Inner projections for a two-electron quantum dot, with truncated Coulomb repulsion

Two electrons in ℝ² have H = ½(p₁² + p₂² + r₁² + r₂²) + V in oscillator units, with V = 1/(0.5 + r) at distance r. E is the lowest level with relative angular momentum 2 (a singlet) and an unexcited centre of mass.

Bounds are rounded outwards (lower ones down, upper ones up). Gaps come from the printed numbers.

Write the state as f(r) times the free r² exp(−r²/4). On f, H = 4 + K + V, and means ⟨…⟩ have the weight r⁵ exp(−r²/2). Here Krᵏ = k rᵏ − k(k + 4) rᵏ⁻², so Kr² = −12 + 2r² and Kr³ = −21r + 3r³. Its levels are 0, 2, 4, … ⟨Krᵏ⟩ = 0 and ⟨r⟩ = μ = (15/8)√(π/2) ≈ 2.349964 give ⟨r²⟩ = 6, ⟨r³⟩ = 7μ, ⟨r⁴⟩ = 48, ⟨r⁵⟩ = 63μ, ⟨r⁶⟩ = 480 and ⟨r⁷⟩ = 693μ.

Schwarz's inequality gives V ≥ |g⟩⟨g|/⟨g²/V⟩ for any g. Choosing g = (K − ε)f makes this weaker repulsion solvable: it lifts as many of K's levels above ε as the quadratic form G = ⟨fg⟩ + ⟨g²/V⟩ has negative directions. Try f = 1, with Kf = 0 and 1/V = 0.5 + r:
⟨(0.5 + r)f²⟩ = ⟨1/2 + r⟩ = 1/2 + μ.
So G ≈ 2.8500ε² − ε, negative from 0 to 0.351. Hence E − 4 ≥ 0.350.

At ε = 0.368, one level must be lifted:
f = 1 + 0.029r² − 0.0036r³
g = −0.716 + 0.0756r + 0.047328r² − 0.0094752r³
⟨fg⟩ ≈ ⟨−0.716 + 0.0756r + 0.026564r² − 0.0047052r³ + 0.0011004r⁴ − 0.00044516r⁵ + 0.000034111r⁶⟩ ≈ −0.45307
⟨g²/V⟩ ≈ ⟨0.25633 + 0.45853r − 0.13929r² − 0.051696r³ + 0.021128r⁴ + 0.00035885r⁵ − 0.00085199r⁶ + 0.000089779r⁷⟩ ≈ 0.45226.
G ≈ −0.00081 < 0, so E − 4 ≥ 0.368. Bazley's projection on 1, 2, 4, 8 and 16 of K's eigenfunctions gives 0.350, 0.3654, 0.36881, 0.369410 and 0.369494.

Building f from the first n of 1, r², r³, …, with Rayleigh–Ritz in the same, encloses E − 4. Gaps are relative to V's shift of this level, about 0.370.
n | lower | upper | gap | time
2 | 0.3654 | 0.3700 | 1.2% | 7 ms
3 | 0.36869 | 0.36956 | 0.24% | 10 ms
4 | 0.36933 | 0.36952 | 0.051% | 20 ms
6 | 0.3694950 | 0.3695050 | 0.0027% | 30 ms
8 | 0.36950399 | 0.36950474 | 0.00020% | 40 ms
12 | 0.3695047163 | 0.3695047238 | 2.0×10⁻⁶% | 80 ms
So 4.3695047163 ≤ E ≤ 4.3695047238.